Sums of squares for the gap of a 5-state chain with a matrix-product ground state

On an infinite chain with the states |0⟩, |1⟩, |2⟩, |3⟩, |4⟩, Ω has amplitudes ⋯A(s₁)A(s₂)⋯, where
A(0) = [[0,2,0], [0,0,2], [1,0,0]]
A(1) = [[2,0,0], [0,1,0], [0,0,2]]
A(2) = [[0,0,3], [3,0,0], [0,1,0]]
A(3) = [[2,0,0], [0,3,0], [0,0,−1]]
A(4) = [[0,2,0], [0,0,−1], [1,0,0]]
In H = Σhᵢ, each h = P₁ + 3P₂ + P₃ acts on 2 adjacent sites. The P's project on the spans of these vectors:
P₁: |00⟩ − |04⟩ − |40⟩ + |44⟩; 2|00⟩ − |12⟩ + |21⟩ − |32⟩ − |40⟩ − |44⟩; 2|00⟩ − 2|12⟩ − |21⟩ + |32⟩ + |40⟩; |00⟩ + 2|12⟩ − 3|21⟩ + |32⟩ − |40⟩; 3|04⟩ + |12⟩ − |21⟩ − 2|23⟩ + |32⟩ − |40⟩ + |44⟩
P₂: |03⟩ + |10⟩ − |14⟩ − |43⟩; |01⟩ + |03⟩ − |10⟩ + |14⟩ − |41⟩ − |43⟩; |01⟩ + |10⟩ − |14⟩ − |30⟩ + |34⟩ − |41⟩; 2|01⟩ + |10⟩ − |14⟩ − 2|22⟩ + |30⟩ − |34⟩ + |41⟩; 2|01⟩ − |03⟩ − |14⟩ + 2|34⟩ + 2|41⟩ − |43⟩; 2|01⟩ + 2|03⟩ − 3|10⟩ − 3|14⟩ + |41⟩ + |43⟩
P₃: |13⟩ − |31⟩; 2|02⟩ + |13⟩ + |20⟩ − |24⟩ − |33⟩ − 2|42⟩; 3|02⟩ − |11⟩ − |13⟩ − 2|20⟩ + 2|24⟩ − |31⟩ − |42⟩; 2|02⟩ − 5|11⟩ − |13⟩ + |20⟩ − |24⟩ − |31⟩ + |33⟩ + 2|42⟩; |02⟩ + 2|11⟩ − 4|20⟩ − 2|24⟩ + |31⟩ + 3|33⟩ − 2|42⟩
Bound the bulk gap Δ.

All bounds are rounded outwards (lower ones down, upper ones up). The percentage after “at least” comes from the printed bounds, and is rounded down.

The entries of A(s₁)A(s₂) give the 2-site states that occur in Ω:
(1,1): 6|02⟩ + 4|11⟩ + 4|13⟩ + 3|20⟩ + 3|24⟩ + 4|31⟩ + 4|33⟩ + 6|42⟩
(1,2): 2|01⟩ + 6|03⟩ + 4|10⟩ + 4|14⟩ + 3|22⟩ + 4|30⟩ + 4|34⟩ + 2|41⟩ + 6|43⟩
(1,3): 4|00⟩ − 2|04⟩ + 6|12⟩ + 6|21⟩ − 3|23⟩ + 6|32⟩ + 4|40⟩ − 2|44⟩
(2,1): 2|00⟩ + 2|04⟩ + 3|12⟩ + 6|21⟩ + 6|23⟩ + 9|32⟩ − |40⟩ − |44⟩
(2,2): 2|02⟩ + |11⟩ + 3|13⟩ + 6|20⟩ + 6|24⟩ + 3|31⟩ + 9|33⟩ − |42⟩
(2,3): 4|01⟩ − 2|03⟩ + 2|10⟩ − |14⟩ + 9|22⟩ + 6|30⟩ − 3|34⟩ − 2|41⟩ + |43⟩
(3,1): 2|01⟩ + 2|03⟩ + 2|10⟩ + 2|14⟩ + 3|22⟩ − |30⟩ − |34⟩ + 2|41⟩ + 2|43⟩
(3,2): 2|00⟩ + 2|04⟩ + 2|12⟩ + |21⟩ + 3|23⟩ − |32⟩ + 2|40⟩ + 2|44⟩
(3,3): 3|02⟩ + 4|11⟩ − 2|13⟩ + 2|20⟩ − |24⟩ − 2|31⟩ + |33⟩ + 3|42⟩
They span 9 of 25 dimensions. Products of length 2 span all 3×3 matrices and 3 sites have exactly 9 zero-energy states. So on any longer stretch those differ only by their end indices, and Ω is the infinite chain's only one.

The transfer map E(X) = ΣA(s)XA(s)ᵀ is [[8,8,9], [9,10,5], [2,1,5]] on X₁₁,X₂₂,X₃₃ and [[8,2,9], [3,−1,1], [4,3,2]] on X₁₂,X₂₃,X₃₁ (likewise transposed). From (x − 19)(x² − 4x − 1)(x³ − 9x² − 39x − 73)² = 0 its top eigenvalue is λ = 19, with left eigenvector L = diag(1, 1, 1) and right R = diag(121, 136, 27). The next in modulus is 12.57, so the correlation length is 2.42.

One site has density matrix [[773,0,0,0,611], [0,728,0,838,0], [0,0,1468,0,0], [0,838,0,1735,0], [611,0,0,0,692]]/5396. A single mode Σₓe^(ikx)(Oₓ − ⟨O⟩)Ω is orthogonal to Ω, so Δ is at most its energy f/S, where f and S are the Fourier sums over all x of ⟨O₀†HOₓ⟩ and of the connected Cₓ = ⟨O₀†Oₓ⟩. Cₓ and S come from unrounded values. The 9 best distinct bounds from the |s⟩⟨t|, with k the best multiple of π/2 or π/3 for each O:
O | ⟨O⟩ | C₀, C₁, C₂ | f | k | S | Δ ≤
|1⟩⟨0| | 0 | 773/5396, 0.0174, 0.0123 | 0.283 − 0.0180 cos k | 0 | 0.251 | 1.06
|2⟩⟨0| | 0 | 773/5396, 0.0387, 0.0105 | 0.2055 + 0.07077 cos k | 0 | 0.2885 | 0.958
|2⟩⟨1| | 0 | 182/1349, 0.0334, 0.0251 | 0.1827 + 0.05186 cos k | 0 | 0.3483 | 0.674
|2⟩⟨2| | 0.272 | 0.198, −0.0301, −0.00164 | 0.298 + 0.0311 cos k | π | 0.256 | 1.05
|2⟩⟨3| | 0 | 0.322, 0.0550, 0.0386 | 0.3655 + 0.06721 cos k | 0 | 0.6634 | 0.653
|3⟩⟨0| | 0 | 773/5396, 1/38, 0.0243 | 0.160 − 0.00884 cos k | 0 | 0.331 | 0.457
|3⟩⟨1| | 0.155 | 0.111, 0.00776, 0.000978 | 0.1545 − 0.03440 cos k | 0 | 0.1289 | 0.932
|3⟩⟨2| | 0 | 367/1349, 0.0550, 0.0386 | 0.357 − 0.0432 cos k | 0 | 0.614 | 0.512
|3⟩⟨4| | 0 | 173/1349, 0.0287, 0.0119 | 0.140 − 0.00340 cos k | 0 | 0.259 | 0.528
Optimizing a plane wave of one tensor B that replaces the A's on 1, 2, 3 sites (36, 180, 900 parameters, 4 s) gives Δ ≤ 0.0616, 0.0449, 0.0425 at k = 0.

Lower bounds. Let εₘ be the least nonzero level of m consecutive terms with open ends. Terms more than 1 apart commute, so their products are ≥ 0, and ‖h‖ ≤ 3. Squaring the block and adding its translates, as Knabe did, then gives Δ ≥ (mεₘ − 3)/(m − 1), which no length below makes positive. More flexibly, a semidefinite program makes Σᵢⱼhᵢhⱼ/(m − |i − j|) − γΣhᵢ/m + Y⊗1 − 1⊗Y ≥ 0 on the block, where Y acts on the excited states of m − 1 terms, within each class of strings that they connect. Over all translates Y cancels and only distant products are missing, so H² ≥ γH and Δ ≥ γ.
m | largest matrix | εₘ ≥ | unknowns in Y | γ | seconds
2 | 42 | 0.0922 | 51 | fails (≈ −1.0) | 0.06
3 | 209 | 0.0803 | 2301 | fails (≈ −0.036) | 6

So Δ ≤ 0.0425, and none of these lower bounds is positive. The level ε₃ exceeds Δ by at least 88%. A ring of 6 sites has gap 0.0446 (uncertified), but these bounds are for the infinite chain.